Sums of squares for a spin-½ chain with XX, XZ, ZX and YY terms

Each site n ∈ ℤ has a spin ½, with Pauli matrices Xₙ, Yₙ, Zₙ, and

H = Σₙ [XₙXₙ₊₁ − 1.5 (XₙZₙ₊₁ + ZₙXₙ₊₁) − 0.75 YₙYₙ₊₁].

Bound the ground-state energy per site, e, by writing H as a constant plus squares.

Bounds are rounded outwards (lower ones down, upper ones up), but values after ≈ are rounded to the nearest. Gaps come from the printed numbers.

Term by term, e ≥ −4.75. Anticommuting terms do better, with a term shared among its translates where that helps: (−0.75X₁Z₂ − 0.75X₂Z₃)² = 1.125 and (X₁X₂ − 1.5Z₁X₂ − 0.75Y₂Y₃)² = 3.8125, so e ≥ −√1.125 − √3.8125 ≥ −3.014.

A square A†A has a nonnegative mean, and a Pauli string's lies in [−1, 1]. Write ≃ for equality once summed over translates.
A = 6 − 3Y₁Y₂ + 2X₂X₃ − 3X₂Z₃ − 3Z₂X₃ has A†A = 67 − 36Y₁Y₂ + 24X₂X₃ − 36X₂Z₃ + 18Y₂Y₃ − 36Z₂X₃ ≃ 67 + 24X₁X₂ − 36X₁Z₂ − 18Y₁Y₂ − 36Z₁X₂.
The summand of H is then ≃ (1/24) A†A − 67/24, so e ≥ −67/24 ≈ −2.7917.

A better choice:
B = 6Y₁ − 11Y₂ − Y₃ + 6iX₂X₃ + 4iZ₂X₃ − 5iZ₂Z₃ − 3iX₃X₄ + 3iX₄X₅ has B†B = 253 − 132Y₁Y₂ + 88X₂X₃ − 122X₂Z₃ + 82Y₂Y₃ − 142Z₂X₃ − 8Z₂Z₃ + 6Z₃X₄ − 12Y₁Y₃ − 36X₂X₄ − 24Z₂X₄ − 18X₃X₅ + 36X₂X₃X₄X₅ + 24Z₂X₃X₄X₅ − 30Z₂Z₃X₄X₅ ≃ 253 + 88X₁X₂ − 122X₁Z₂ − 50Y₁Y₂ − 136Z₁X₂ − 8Z₁Z₂ − 54X₁X₃ − 12Y₁Y₃ − 24Z₁X₃ + 36X₁X₂X₃X₄ + 24Z₁X₂X₃X₄ − 30Z₁Z₂X₃X₄.
C = 3Y₁ + 10Y₂ − 12Y₃ − 6iX₁X₂ − 4iZ₁X₂ + 5iZ₁Z₂ − 2iX₂X₃ + 5iX₂Z₃ − 3iZ₂X₃ − 5iZ₂Z₃ + 6iX₃X₄ + 2iX₁Z₃ + 2iZ₁Z₃ has C†C = 437 + 44X₁X₂ − 170X₁Z₂ + 120Y₁Y₂ − 116Z₁X₂ − 100Z₁Z₂ + 180X₂X₃ + 108X₂Z₃ − 290Y₂Y₃ − 160Z₂X₃ + 192Z₂Z₃ − 144Z₃X₄ + 72X₁X₃ − 72X₁Z₃ − 72Y₁Y₃ + 34Z₁X₃ − 78Z₁Z₃ − 24X₂X₄ − 36Z₂X₄ − 72X₁X₂X₃X₄ − 48Z₁X₂X₃X₄ + 60Z₁Z₂X₃X₄ ≃ 437 + 224X₁X₂ − 62X₁Z₂ − 170Y₁Y₂ − 420Z₁X₂ + 92Z₁Z₂ + 48X₁X₃ − 72X₁Z₃ − 72Y₁Y₃ − 2Z₁X₃ − 78Z₁Z₃ − 72X₁X₂X₃X₄ − 48Z₁X₂X₃X₄ + 60Z₁Z₂X₃X₄.
D = 3Y₂ − 11iX₁X₂ + 8iY₁Y₂ − 12iZ₁X₂ − 4iZ₁Z₂ − 6iX₂X₃ − 5iX₂Z₃ + 6iZ₂X₃ − 6iZ₂Z₃ − 9iX₁X₃ + 10iX₁Z₃ + 11iZ₁Z₃ has D†D = 789 + 72X₁X₂ − 486X₁Z₂ − 88Y₁Y₂ − 86Z₁X₂ − 28Z₁Z₂ + 162X₂X₃ − 448X₂Z₃ − 132Y₂Y₃ − 36Z₂X₃ − 118Z₂Z₃ + 132X₁X₃ + 110X₁Z₃ + 198Y₁Y₃ + 96Z₁X₃ + 168Z₁Z₃ ≃ 789 + 234X₁X₂ − 934X₁Z₂ − 220Y₁Y₂ − 122Z₁X₂ − 146Z₁Z₂ + 132X₁X₃ + 110X₁Z₃ + 198Y₁Y₃ + 96Z₁X₃ + 168Z₁Z₃.
The summand of H is then ≃ 0.00386 B†B + 0.00193 C†C + 0.00097 D†D − 2.58532 + 0.00102 X₁X₂ − 0.00344 X₁Z₂ − 0.0155 Y₁Y₂ − 0.0461 Z₁X₂ − 0.00506 Z₁Z₂ − 0.01224 X₁X₃ + 0.03226 X₁Z₃ − 0.00678 Y₁Y₃ + 0.00338 Z₁X₃ − 0.01242 Z₁Z₃, so e ≥ −2.72352, after subtracting the sizes of the leftover strings.

Matrix-product states of bond dimension χ give e ≤ −2.450 (χ = 2), −2.464 (χ = 4) and −2.465 (χ = 8 to 32). From its unrounded means, the best has ⟨B†B⟩ = 20.2, ⟨C†C⟩ = 19.44 and ⟨D†D⟩ = 61. With their weights these contribute 0.078 + 0.038 + 0.059 = 0.175 to its excess of about 0.259 over −2.72352, and the leftover strings the rest. The best product state found has −2.081, which puts the correlation energy at about 0.384. Gaps to −2.465 below are fractions of that.

A semidefinite program finds the best squares built from all strings, of limited length, in a window of sites, with leftover terms of H bounded by their size:

most factors | most sites spanned | window | strings | e ≥ | gap | time
1 | 1 | 4 | 13 | −3.913 | 377% | 0.02 s
1 | 1 | 12 | 37 | −3.913 | 377% | 0.03 s
2 | 2 | 4 | 40 | −2.704 | 62% | 0.03 s
2 | 2 | 10 | 112 | −2.554 | 23% | 0.2 s
2 | 3 | 6 | 100 | −2.566 | 26% | 0.1 s
3 | 3 | 4 | 112 | −2.704 | 62% | 0.09 s
3 | 3 | 6 | 208 | −2.553 | 23% | 0.6 s
2 | 3 | 10 | 184 | −2.532 | 17% | 1 s
3 | 3 | 8 | 304 | −2.507 | 11% | 4 s
3 | 4 | 6 | 397 | −2.553 | 23% | 3 s

So −2.507 ≤ e ≤ −2.465. The lower bound comes from the row (3, 3, 8), by a separate certificate that is not printed.

uncertified mean | best row's optimum | trial state
XₙXₙ₊₁ | −0.374 | −0.409
XₙZₙ₊₁ | 0.601 | 0.588
ZₙXₙ₊₁ | 0.601 | 0.588
YₙYₙ₊₁ | 0.440 | 0.391
ZₙZₙ₊₁ | 0.026 | −0.017
XₙXₙ₊₂ | 0.458 | 0.480
XₙZₙ₊₂ | −0.232 | −0.269
YₙYₙ₊₂ | 0.088 | 0.069
ZₙXₙ₊₂ | −0.232 | −0.269